Choosing N-representability conditions beyond P, Q and G: 8 electrons in 6 orbitals of the molecule CH₆BNO (SMILES CBNO)

The molecule CH₆BNO (SMILES CBNO). Bond lengths in Å: N–O 1.42; O–H10 0.97. We keep 8 electrons in 6 atom-centred combinations of RHF/cc-pVDZ orbitals, and freeze the other 24. They are 1 = sp(O→H10), 2 = s(H10), 3 = sp(N→O), 4 = sp(O→N), 5 = sp(O), 6 = p(O).

H = Σ h_pq E_pq + ½ Σ (pq|rs)(E_pq E_rs − δ_qr E_ps), where E_pq = a_p†a_q + b_p†b_q, and a and b annihilate up and down electrons. Our bounds are for this finite model, defined by these rounded integrals, with h_pq = h_qp, (pq|rs) = (qp|rs) = (rs|pq) and all others zero. Repulsion integrals under 8 were replaced by their mean field. All energies are in millihartree.
h11 = −5671, h22 = −3321, h33 = −3457, h44 = −5462, h55 = −5306, h66 = −5074, h12 = −403, h13 = −155, h14 = −134, h15 = −267, h23 = −58, h24 = −150, h25 = −216, h34 = −384, h35 = −169, h45 = −224
(11|11) = 1077, (11|22) = 557, (11|33) = 412, (11|44) = 828, (11|55) = 715, (11|66) = 786, (22|22) = 779, (22|33) = 291, (22|44) = 427, (22|55) = 386, (22|66) = 431, (33|33) = 900, (33|44) = 522, (33|55) = 382, (33|66) = 410, (44|44) = 978, (44|55) = 745, (44|66) = 761, (55|55) = 900, (55|66) = 725, (66|66) = 778
(12|12) = 21, (14|14) = 80, (15|15) = 48, (16|16) = 82, (25|25) = 14, (26|26) = 8, (34|34) = 15, (45|45) = 81, (46|46) = 60, (56|56) = 101
(11|13) = 15, (11|14) = 22, (11|15) = 58, (11|24) = 14, (11|34) = −16, (11|35) = 15, (11|45) = −27, (22|12) = 42, (22|13) = 10, (22|14) = 8, (22|15) = 28, (22|23) = −8, (22|24) = −12, (22|25) = −52, (22|45) = −24, (33|13) = −9, (33|14) = 35, (33|15) = −19, (33|23) = −12, (33|24) = 20, (33|25) = 8, (33|34) = 15, (33|35) = −37, (33|45) = 52, (44|12) = −21, (44|13) = 10, (44|14) = 40, (44|24) = 29, (44|25) = 26, (44|45) = 73, (55|12) = −28, (55|13) = 13, (55|14) = −61, (55|24) = 26, (55|25) = 45, (55|34) = −19, (55|35) = 24, (66|12) = −12, (66|13) = 10, (66|14) = 8, (66|15) = 28, (66|24) = 19, (66|25) = 18, (66|34) = −8, (66|35) = 12, (66|45) = 24
(12|45) = −8, (14|15) = −17, (14|25) = −8, (14|34) = 10, (14|35) = −9, (14|45) = 15, (15|25) = −11, (15|45) = −44, (16|46) = 26, (16|56) = 49, (24|45) = 11, (25|45) = 12, (26|56) = 9, (34|45) = 10, (35|45) = −10, (46|56) = 34

How cheaply can we bound the energy E of the lowest singlet to within 0.1? The variational 2-RDM (two-electron reduced density matrix) lower bound, or bootstrap, is a semidefinite program. Its unknowns are the one- and two-body moments (expectation values), and it minimizes ⟨H⟩ under conditions that the true state meets. The moments that it finds, the minimizer, need not be those of any state. They can be taken real, and averaged over spin rotations and the changes of orbitals' signs that leave H unchanged. We start with the sum rules ⟨N⟩ = 8, ⟨E_pq N⟩ = 8⟨E_pq⟩ and ⟨S²⟩ = 0, and with ⟨O†O⟩ ≥ 0 for every O that removes two electrons (the P condition), adds two (Q) or moves one (G). At each step we try further conditions, going on to larger ones, up to a limit, if none gains much. We shortlist them by their results, and from that list keep the cheapest that meets the target, or else the cheapest that gains at least two thirds as much as the best.

For orbital 1, say, α1 = a1†a1, β1 = b1†b1, α1′ = 1 − α1, n1 = E11, m1 = 2 − n1, q1 = n1 − 1, S1 is its spin, and z1 and s1 project on zero and single occupation. A configuration lists the number of electrons in each orbital. The upper bound comes from a trial state, here the lowest singlet eigenvector, at −23913.627. Its main configurations, with their weights rounded down, are 111122 31.0%, 201122 25.1%, 110222 13.4%, 200222 8.8%, 202022 6.9%, 112022 6.7%. Numbers are computed in floating point unless they are called proved. Proved bounds are rounded outwards. Unproved energies and gains can be off by 1 in their last digit, as we round them so that they add up. Working uses the printed numbers, an expectation value given without working uses the unrounded moments, and a 0 may be a small number rounded.

Step 1. P, Q and G give −23915.652, which leaves a gap of 2.025. We show a few of the moments, rounded, in units of 10⁻⁴. We mostly pick ones that differ a lot from the trial state's, or that a test below depends on.
moment | meaning | trial state | minimizer
q2q4 | excess electrons in s(H10) times excess electrons in sp(O→N) | −37 | −8
S1·S3 | spin correlation of sp(O→H10) and sp(N→O) | −113 | −183
S1·S4 | spin correlation of sp(O→H10) and sp(O→N) | 102 | 175
S2·S3 | spin correlation of s(H10) and sp(N→O) | 93 | 161
S2·S4 | spin correlation of s(H10) and sp(O→N) | −124 | −194
E45 | an electron from sp(O) to sp(O→N) | 74 | 79
E16² | a pair from p(O) to sp(O→H10) | −97 | −119
Against the trial state, the minimizer changes the terms of H that move no electrons by −2.89. Among the others, it saves most on moving an electron from sp(O) to sp(O→N) (−0.31), then a pair from p(O) to sp(O→H10) (−0.18), then a pair from sp(O) to sp(O→N) (−0.15).

To find the numbered tests, we scan thousands of simple inequalities at the minimizer, and pick a few that it breaks, favouring short ones with a large estimated gain. For contrast, we sometimes add one that it meets.

(1) X = q1 + q2, the electrons in sp(O→H10) and s(H10) less 2, takes integer values, so X² ≥ X.
⟨X⟩ = ⟨q1 + q2⟩ = 3416 + (−3356) = 60
⟨X²⟩ = ⟨2 − s1 − s2 + 2 q1q2⟩ = 20000 − 5175 − 5209 + 2(−4772) = 72
⟨½X(X − 1)⟩ = ½(72) − ½(60) = 6, so it holds. The trial state gives 12.9.

Erdahl's T1 condition is ⟨O†O + OO†⟩ ≥ 0 for any sum O of products of three annihilators. The three-body terms cancel. T2 is like T1, but for products of a creator followed by two annihilators. T2′ extends T2 by letting each of its two squares add its own single annihilators, on any of the same orbitals, to O. Braces limit O to some orbitals. Three sets in braces give the orbitals for each of O's three factors. Doublet or quartet limits O to that spin.
A condition's cost is its number of Lagrange multipliers: one for an equation or inequality, and r(r + 1)/2 for each spin block with r rows, which makes 2034 for P, Q and G. Its least eigenvalue is that of its matrix at the current minimizer, in the moments' units, with a row for each distinct product of operators. Its gain is the rise in the bound when we add it and solve again.
To search for good orbitals for a type of condition, we estimate the gains of many choices, solve with up to three of the most promising, and list the best. Other candidates may just take the orbitals of a numbered test. In all we solve with 15 conditions, and list 8.
condition | cost | least eigenvalue | gain
(1) alone | 1 | – | 0.000
T1 on {2}{1,3,4}{2,3,4} | 72 | −6.0 | 0.036
quartet T1 | 210 | 0.87 | 0.000
T1 on {1,2,3,4} | 220 | −7.6 | 0.132
doublet T2 on {1,2,4}†{1,3}{3,4} | 231 | −9.4 | 0.220
quartet T2 on {1,2,3,4,5}†{1,3,4}{2,3,4} | 465 | −13 | 1.193
T1 on {2,4}{1,3,4,5}{2,3,4,5} | 510 | −11 | 0.488
T2′ on {1,2,4} | 606 | −10 | 0.257
We keep quartet T2 on {1,2,3,4,5}†{1,3,4}{2,3,4}, and the gap falls to 0.832.

Step 2. The unit is now 10⁻⁵.
moment | meaning | trial state | minimizer
z6 | p(O) empty | 80 | 99
S1·S3 | spin correlation of sp(O→H10) and sp(N→O) | −1131 | −1369
S2·S3 | spin correlation of s(H10) and sp(N→O) | 932 | 1153
S3·S6 | spin correlation of sp(N→O) and p(O) | 0 | −12
E35 | an electron from sp(O) to sp(N→O) | −90 | 84

(2) The spin of p(O) can't pair fully with s(H10) and sp(N→O) at once. They have spin j ≤ 1, and its product with a spin ½ is at least −(j + 1)/2. So S6·(S2 + S3) ≥ −s6.
⟨s6 + S2·S6 + S3·S6⟩ = 8 + (−5) + (−12) = −9, which is impossible. The trial state gives 0.

(3) W = 3 S3·S6 + 2 S2·S6 vanishes unless p(O) has an unpaired electron. If only orbital 3 has one too, W ≥ −9/4, and if only 2 has, W ≥ −3/2. If both have, W is 5/4 in the quartet and −5/4 ± ½√7 in the doublets. So, rounding down, W ≥ −(21/8) s6.
⟨(21/8) s6 + 3 S3·S6 + 2 S2·S6⟩ = (21/8)(8) + 3(−12) + 2(−5) = −25, which is impossible. The trial state gives 0.

We can ask that a few orbitals have a positive reduced density matrix, with only the electron numbers and spins that the other orbitals can complete. Its higher moments are new unknowns, shared with any other condition on those orbitals. A density matrix has a row for each allowed state. Higher moments are chosen to make the least eigenvalue as large as possible, even where kept conditions share them.
We solve with 18 conditions, and list 10.
condition | cost | least eigenvalue | gain
doublet T2 on {6}†{6}{1,3,4,5} | 36 | −16 | 0.027
quartet T1 on {1,2,3,4,5} | 55 | 31 | 0.000
(2) for every choice of orbitals | 60 | – | 0.017
(3) for every choice of orbitals | 120 | – | 0.017
T2′ on {6}†{6}{1,2,3,4,5} | 268 | −17 | 0.062
density matrix of {2,3,4,5} | 507 | −3.0 | 0.360
T1 on {2,4}{1,3,4,5}{2,3,4,5} | 510 | −22 | 0.037
T1 on {2,3,4}{2,3,5}{1,3,4,5} | 650 | −22 | 0.052
T1 on {1,2,3,4,5} | 875 | −45 | 0.122
T2′ on {1,2,3,4,5}†{3,4}{1,3,4} | 1395 | −26 | 0.130
The last addition has cut the gain of T1 on {2,4}{1,3,4,5}{2,3,4,5} from 0.488 to 0.037. We keep the density matrix of {2,3,4,5}, and the gap falls to 0.472.

Step 3.
moment | meaning | trial state | minimizer
z6 | p(O) empty | 80 | 92
S1·S3 | spin correlation of sp(O→H10) and sp(N→O) | −1131 | −1325
S1·S4 | spin correlation of sp(O→H10) and sp(O→N) | 1021 | 1210
S1·S6 | spin correlation of sp(O→H10) and p(O) | 0 | 6
E25 | an electron from sp(O) to s(H10) | −261 | −187

(4) The spin of sp(O→H10) can couple to p(O) only while that holds one electron, and S1·S6 is −¾ in a singlet and ¼ in a triplet. So S1·S6 ≤ ¼ s6.
⟨¼ s6 − S1·S6⟩ = ¼(6) − 6 = −4.5, which is impossible. The trial state gives 0.

We solve with 14 conditions, and list 12.
condition | cost | least eigenvalue | gain
(4) alone | 1 | – | 0.006
density matrix of {1,6} | 15 | −2.0 | 0.006
quartet T1 | 210 | 21 | 0.000
T2′ on {6}†{6}{1,2,3,4,5} | 268 | −25 | 0.056
density matrices of {1,4,6}, {1,5,6} and {3,4,6} | 273 | −1.5 | 0.051
T1 on {1,2,3,4,5} | 875 | −23 | 0.058
density matrices of {1,2,4,5} and {1,3,4,6} | 1014 | −3.9 | 0.346
doublet T2 on {1,3,6}†{2,6}{1,2,3,4} | 1035 | −24 | 0.044
T2′ on {1,2,3,4,5}†{3,4}{1,3,4} | 1395 | −13 | 0.015
all of T1 | 2695 | −53 | 0.263
doublet T2 on {1,3,4,6}†{1,2,6}{2,3,4,6} | 3240 | −49 | 0.113
T2′ on {2,4,6}†{2,3,4,6}{1,2,3,4,6} | 3868 | −34 | 0.077
We keep the density matrices of {1,2,4,5} and {1,3,4,6}, and the gap falls to 0.126.

Step 4. The unit is now 10⁻⁶.
moment | meaning | trial state | minimizer
m6 | holes in p(O) | 1598 | 1746
z6 | p(O) empty | 799 | 863
q1q3 | excess electrons in sp(O→H10) times excess electrons in sp(N→O) | −4539 | −4083
E15 | an electron from sp(O) to sp(O→H10) | 6738 | 6953
E26E61 | electrons from p(O) to s(H10) and from sp(O→H10) to p(O) | 320 | 29
Against the trial state, the minimizer changes the terms of H that move no electrons by −0.142. Among the others, it saves most on moving an electron from sp(O) to sp(O→H10) (−0.078), then an electron from sp(O) to sp(N→O) (−0.040), then an electron from sp(O→H10) to sp(N→O) (−0.038).

(5) This tests the amplitude for moving an electron from sp(O→H10) to s(H10) with the T2′ operators u = b6†b1a6, v = b6†b5a6, w = α6′a2 and x = β6′a2, writing (u,v) for ⟨u†v + vu†⟩.
(u,u) = ⟨β1α6β6′ + β1′α6′β6⟩ = ⟨½ m6 − z6 − ⅔ S1·S6⟩ = ½(1746) − 863 − ⅔(3) = 8
(v,v) = ⟨β5α6β6′ + β5′α6′β6⟩ = ⟨½ m6 − z6 − ⅔ S5·S6⟩ = ½(1746) − 863 − ⅔(−2) ≈ 11.3
(w,w) = ⟨α2α6′ + α2′α6′⟩ = ⟨½ m6⟩ = ½(1746) = 873
(x,x) = ⟨α2β6′ + α2′β6′⟩ = ⟨½ m6⟩ = ½(1746) = 873
(u,v) = ⟨−b1†b5α6′ + b1†b5β6′⟩ = ⟨−⅙ E15m6 + ⅓ E16E65⟩ = −⅙(−24) + ⅓(−50) ≈ −12.7
(u,w) = ⟨a2†b6†b1a6⟩ = ⟨−⅙ E21m6 + ⅓ E26E61⟩ = −⅙(248) + ⅓(29) ≈ −32
(u,x) = ⟨−a2†b6†b1a6⟩ = ⟨⅙ E21m6 − ⅓ E26E61⟩ = ⅙(248) − ⅓(29) ≈ 32
(v,w) = ⟨a2†b6†b5a6⟩ = ⟨−⅙ E25m6 + ⅓ E26E65⟩ = −⅙(1) + ⅓(−20) ≈ −6.8
(v,x) = ⟨−a2†b6†b5a6⟩ = ⟨⅙ E25m6 − ⅓ E26E65⟩ = ⅙(1) − ⅓(−20) ≈ 6.8
(w,x) = ⟨α6′β6′⟩ = ⟨z6⟩ = 863
For O = 2u + v + w − x, (O,O) = 4(8) + 11.3 + 873 + 873 + 4(−12.7) + 4(−32) − 4(32) + 2(−6.8) − 2(6.8) − 2(863) ≈ −271, which is impossible. The trial state gives 0.

condition | cost | least eigenvalue | gain
doublet T2 on {6}†{6}{1,2,3,4,5} | 55 | −73 | 0.013
quartet T1 | 210 | 31 | 0.000
density matrices of {1,2,6}, {1,5,6}, {2,3,6} and {2,4,6} | 364 | −6.3 | 0.011
density matrix of {1,2,5,6} | 507 | −3.6 | 0.023
density matrix of {1,2,4,6} | 507 | −11 | 0.029
all of T1 | 2695 | −137 | 0.046
T2 on {1,2,3,4,5,6}†{2,3,6}{1,2,3,4} | 8745 | −66 | 0.011
We keep the density matrix of {1,2,4,6}, and the gap falls to 0.097.

These four additions cost 2493, and meet the target. Leaving out each addition in turn would lose 0.080, 0.186, 0.212 and 0.029. For comparison, P, Q and G would leave 0.892 with all of T1 at a cost of 2695, or 0.029 with all of T2′ at a cost of 30201.

For the conditions that we kept, the Lagrange multipliers write H as a constant plus terms with nonnegative expectation values (a sum-of-squares certificate, too long to print). Rounding them and the trial state, checking in exact arithmetic and rounding the result outwards proves −23913.725 ≤ E ≤ −23913.626.
Evaluating the certificate in the trial state shows where the remaining gap is, rounded so as to add up: 0.025 in P, 0.014 in Q, 0.018 in G, 0.019 in quartet T2 on {1,2,3,4,5}†{1,3,4}{2,3,4}, 0.008 in the density matrix of {2,3,4,5}, 0.011 in the density matrices of {1,2,4,5} and {1,3,4,6} and 0.002 in the density matrix of {1,2,4,6}.